Spin-polarized electrons in the n = 0 Landau level at ν = 1/4 with finite-thickness Coulomb repulsion: bounds in the thermodynamic limit

Spin-polarized electrons are restricted to the n = 0 Landau level of the infinite plane, at filling ν = 1/4. In units of the magnetic length ℓ and e²/ℓ, the potential's Fourier transform is 2πf(q)/q with f = (8 + 18 q + 12 q²)/[8(1 + 2 q)³], the level's form factor is F(q) exp(−q²/4) with F = 1, and a uniform background cancels the q = 0 term. Bound e, the least energy per particle of a translation-invariant state.

Bounds are rounded outwards (lower ones down, upper ones up). Gaps come from the printed numbers.

A full level has the exchange energy −X, with X = ½∫ f F² exp(−q²/2) dq ≈ 0.200856 (rounded up), and uniform Hartree–Fock has e₀ = −νX ≈ −0.05021. Fourier components b_G of the local filling add Σ b_G² U(G)/(2ν), where U is the direct minus the exchange potential. These periodic states (the crystals are triangular), averaged over translations, bound e from above. Each shows its first shells with |b_G| > 0.002, with U at the unrounded G, and r collects the other shells and the rounding.
Stripes of wave number 1.25, G ≈ 1.25, 2.50, 3.75: e₀ + 2·[2·0.225²·(−0.294) + 2·0.159²·(−0.257) + 2·0.075²·(−0.200) + r] ≤ −0.143, with r ≈ −0.0016.
Electron crystal, G ≈ 1.35, 2.33, 2.69: e₀ + 2·[6·0.159²·(−0.299) + 6·0.064²·(−0.267) + 6·0.041²·(−0.247) + r] ≤ −0.15941, with r ≈ −0.000193.
Two-electron bubbles, G ≈ 0.95, 1.65, 1.90: e₀ + 2·[6·0.154²·(−0.244) + 6·0.041²·(−0.299) + 6·0.009²·(−0.290) + r] ≤ −0.141, with r ≈ −0.008.
Three-electron bubbles, G ≈ 0.78, 1.35, 1.56: e₀ + 2·[6·0.153²·(−0.169) + 6·0.037²·(−0.299) + 6·0.005²·(−0.301) + r] ≤ −0.120, with r ≈ −0.009.

The pair projector on relative angular momentum m has the Fourier transform 4π L_m(q²) exp(−q²/2), with Laguerre's L_m. A positive-definite interaction costs at least its Hartree energy less its self-energy, which for that projector is ν − (−1)^m per particle. Pairs with even m don't occur, so their energies can be changed freely, and the others can be lowered. So add any pair energies w_m with w_m ≤ 0 for odd m and P(q) = f F² + 2q Σ w_m L_m(q²) ≥ 0 for q ≥ 0. Then e ≥ −X − (3/4) Σ_even w_m + (5/4) Σ_odd w_m.
With w₀, …, w₂ = −0.05, −0.01, 0, Σ w_m L_m(x) = −0.06 + 0.01 x, at x = q². An exact root count shows P ≥ 0, with a local minimum of 0.0017 at q ≈ 1.73. So e ≥ −0.200856 + (−3/4)·(−0.05) + (5/4)·(−0.01) ≥ −0.17586.
With w₀, …, w₄ = −0.0772, −0.0239, −0.0074, −0.002, 0, Σ w_m L_m(x) = −0.1105 + 0.0447 x − 0.0134 x²/2! + 0.002 x³/3!, at x = q². An exact root count shows P ≥ 0, with local minima of 5.3×10⁻⁵ at q ≈ 1.41 and 0.0032 at q ≈ 2.82. So e ≥ −0.200856 + (−3/4)·(−0.0846) + (5/4)·(−0.0259) ≥ −0.16979.

The table gives the best such bound, with w_m to six places, as more m are used, so its rows are separate certificates that can beat the more coarsely rounded working above. It also describes the dual optimum (uncertified): the rings where P = 0, which carry all its structure factor, and its pairs per particle in each channel, which would be 1/2 without correlations.
m ≤ | e ≥ | gap | first rings, q | pairs, m = 1, 3, … | time
0 | −0.20086 | 38% | – | – | 0.1 s
2 | −0.17520 | 14% | 1.63 | 0 | 0.3 s
4 | −0.16973 | 9.5% | 1.41, 2.83 | 0, 0 | 0.2 s
6 | −0.16883 | 8.6% | 1.37, 2.57, 3.94 | 0, 0, 3×10⁻⁵ | 0.2 s
8 | −0.16883 | 8.6% | 1.37, 2.57, 3.94 | 0, 0, 1×10⁻⁵, 3.66 | 0.2 s
12 | −0.16874 | 8.5% | 1.36, 2.50, 3.27 | 0, 0, 0.17, 3.01 | 0.3 s
20 | −0.16863 | 8.4% | 1.35, 2.28, 2.69 | 0, 0, 0.30, 2.63 | 0.5 s
32 | −0.16861 | 8.4% | 1.35, 2.20, 2.59 | 0, 0, 0.32, 2.58 | 1 s
So −0.16861 ≤ e ≤ −0.15941, with the lower bound from the row m ≤ 32, whose own certificate isn't printed. Gaps are shares of e₀ − (−0.15941) = 0.1092, and include the trial state's error.

Other fillings, with m ≤ 20:
ν | e ≥ | e ≤ | best state tried
1/6 | −0.15468 | −0.14892 | electron crystal
1/3 | −0.17771 | −0.16521 | electron crystal
2/5 | −0.18281 | −0.16829 | electron crystal
1/2 | −0.18851 | −0.17194 | electron crystal